Building a superpotential for a spiked oscillator in two dimensions, one function at a time

In the continuum in two dimensions, H = −∇² + V(r) (ħ = 1, mass ½), with V(r) = r² + 0.1/r⁶. Bound the lowest level E with m = 0 and with |m| = 2 by factorizing H. Errors are relative to the kinetic energy.

Bounds are rounded outwards (lower ones down, upper ones up). Errors come from the printed numbers, unless stated otherwise.

For m = 0 and any φ(r), let A = d/dr − 1/(2r) + φ. On reduced radial functions H = A†A + L, where L = V + φ′ + φ/r − φ², so E ≥ inf L (Barta), as A†A ≥ 0. If the solution of Au = 0 has a finite norm and energy, it gives the upper bound ⟨L⟩. Maximizing inf L is a convex problem. Of 35 candidate terms, each step adds the one that does best and can be rounded and proved in interval arithmetic, with near ties going to the shorter formula. A few of the others, picked by rank, are compared with it, using unrounded and uncertified optima. The tables give each step's bounds, L at a few radii, and the time to round and prove the lower bound. Errors are measured from the middle of the node count's interval.

1. Alone, r leaves an error of 123%. Using r/√(25 + r²) instead would make it about the same, and using r/(25 + r²) instead would make it about the same. With φ = 0.9r, L = 0.1/r⁶ + 1.8 + 0.19r² ≥ 2.08, tightest at r ≈ 1.1.
2. Adding 1/r² removes 89% of the error. That gain would be 79% as large with e^(−2r), 32% with r/(0.25 + r²) and 5.1% with √r. With φ = 0.84r − 0.99/r², L = 0.1/r⁶ − 0.9801/r⁴ + 0.99/r³ + 1.6632/r + 1.68 + 0.2944r² ≥ 3.55, tightest at r ≈ 1.5. Here u = √r exp(−0.99/r − 0.42r²).
3. Adding r e^(−r) removes 57% of the error. That gain would be 98% as large with r e^(−0.25r²), 76% with a constant and 4.0% with 1/r³. With φ = 0.96r − 0.9/r² − 0.57r e^(−r), L = 0.1/r⁶ − 0.81/r⁴ + 0.9/r³ + 1.728/r + 1.92 + 0.0784r² − 1.026e^(−r)/r − 1.14e^(−r) + 0.57r e^(−r) + 1.0944r²e^(−r) − 0.3249r²e^(−2r) ≥ 3.654, tightest at r ≈ 0.66 and 1.7.
4. Adding 1/r³ removes 58% of the error. That gain would be 76% as large with √(2 + r). With φ = 0.968r − 0.77/r² − 0.75r e^(−r) − 0.115/r³, L = 0.086775/r⁶ − 0.1771/r⁵ − 0.3629/r⁴ + 0.77/r³ + 0.22264/r² + 1.49072/r + 1.936 + 0.062976r² − 0.1725e^(−r)/r² − 1.155e^(−r)/r − 1.5e^(−r) + 0.75r e^(−r) + 1.452r²e^(−r) − 0.5625r²e^(−2r) ≥ 3.699, tightest at r ≈ 1.3.
5. Adding 1/r removes 99% of the error. That gain would be 99% as large with e^(−2r). With φ = 0.9984r − 0.073/r² − 0.005r e^(−r) − 0.3051/r³ − 0.83546/r, φ′ = 0.9984 + 0.146/r³ + 0.005(r − 1)e^(−r) + 0.9153/r⁴ + 0.83546/r² and L ≥ 3.73106, tightest at r ≈ 0.96 and 1.8.

A validated node count gives 3.73144481 < E < 3.73144482, with a kinetic energy near 1.34.
step | lower | error | upper | error | L(0.5) | L(0.92) | L(1.3) | L(1.9) | L(3) | time
1 | 2.08 | 123% | ∞ | – | 8.25 | 2.13 | 2.14 | 2.49 | 3.51 | 5 ms
2 | 3.55 | 14% | 3.754 | 1.7% | 3.72 | 3.81 | 3.59 | 3.69 | 4.91 | 10 ms
3 | 3.654 | 5.8% | 3.774 | 3.2% | 4.408 | 3.690 | 3.668 | 3.659 | 3.720 | 30 ms
4 | 3.699 | 2.4% | 3.7345 | 0.23% | 3.730 | 3.739 | 3.700 | 3.718 | 3.703 | 60 ms
5 | 3.73106 | 0.029% | 3.73144541 | 0.000044% | 3.73233 | 3.73108 | 3.73120 | 3.73110 | 3.73601 | 70 ms

Refitting without one term multiplies the final unrounded error by 2600 (r), 19 (1/r²), 1.0 (r e^(−r)), 130 (1/r³) and 84 (1/r). At step 5 the dual optimum (uncertified), the lowest-energy distribution that these terms can't rule out, puts probabilities 0.0159, 0.4590 and 0.5251 at r ≈ 0.4474, 0.9478 and 1.807. Its ⟨r⟩ ≈ 1.39 and ⟨V⟩ ≈ 2.39 compare with the true 1.39 and 2.39.

For |m| = 2, L = V + φ′ + 5φ/r − φ².

1. Alone, r leaves an error of 2.6%. Using r/√(25 + r²) instead would make it 2.5 times as large, and using r/(25 + r²) instead would make it 3.9 times as large. With φ = r, L = 0.1/r⁶ + 6 ≥ 6, tightest at r = ∞.
2. Adding 1/r³ removes 77% of the error. That gain would be 48% as large with e^(−2r). With φ = 0.995r − 0.128/r³, L = 0.083616/r⁶ − 0.256/r⁴ + 0.25472/r² + 5.97 + 0.009975r² ≥ 6.058, tightest at r ≈ 0.90 and 1.9. Here u = r^(5/2) exp(−0.064/r² − 0.4975r²).
3. Adding e^(−2r) removes 23% of the error. That gain would be 51% as large with r e^(−r²). With φ = 0.994r − 0.17/r³ + 0.19e^(−2r), L = 0.0711/r⁶ − 0.34/r⁴ + 0.33796/r² + 5.964 + 0.011964r² + 0.0646e^(−2r)/r³ + 0.95e^(−2r)/r − 0.38e^(−2r) − 0.37772r e^(−2r) − 0.0361e^(−4r) ≥ 6.062, tightest at r ≈ 0.74 and 1.8.

A validated node count gives 6.07522 < E < 6.07523, with a kinetic energy near 2.93.
step | lower | error | upper | error | L(0.6) | L(1.2) | L(1.7) | L(2.2) | L(3) | time
1 | 6 | 2.6% | ∞ | – | 8.143 | 6.033 | 6.004 | 6.001 | 6.000 | 3 ms
2 | 6.058 | 0.59% | 6.0796 | 0.15% | 6.498 | 6.066 | 6.060 | 6.061 | 6.085 | 20 ms
3 | 6.062 | 0.45% | 6.0766 | 0.047% | 6.189 | 6.075 | 6.063 | 6.068 | 6.102 | 30 ms

At step 3 the dual optimum (uncertified), the lowest-energy distribution that these terms can't rule out, puts probabilities 0.07 and 0.93 at r ≈ 0.729 and 1.81. Its ⟨r⟩ ≈ 1.73 and ⟨V⟩ ≈ 3.13 compare with the true 1.69 and 3.15.

These factorizations alone put the excitation energy between 2.330 and 2.346.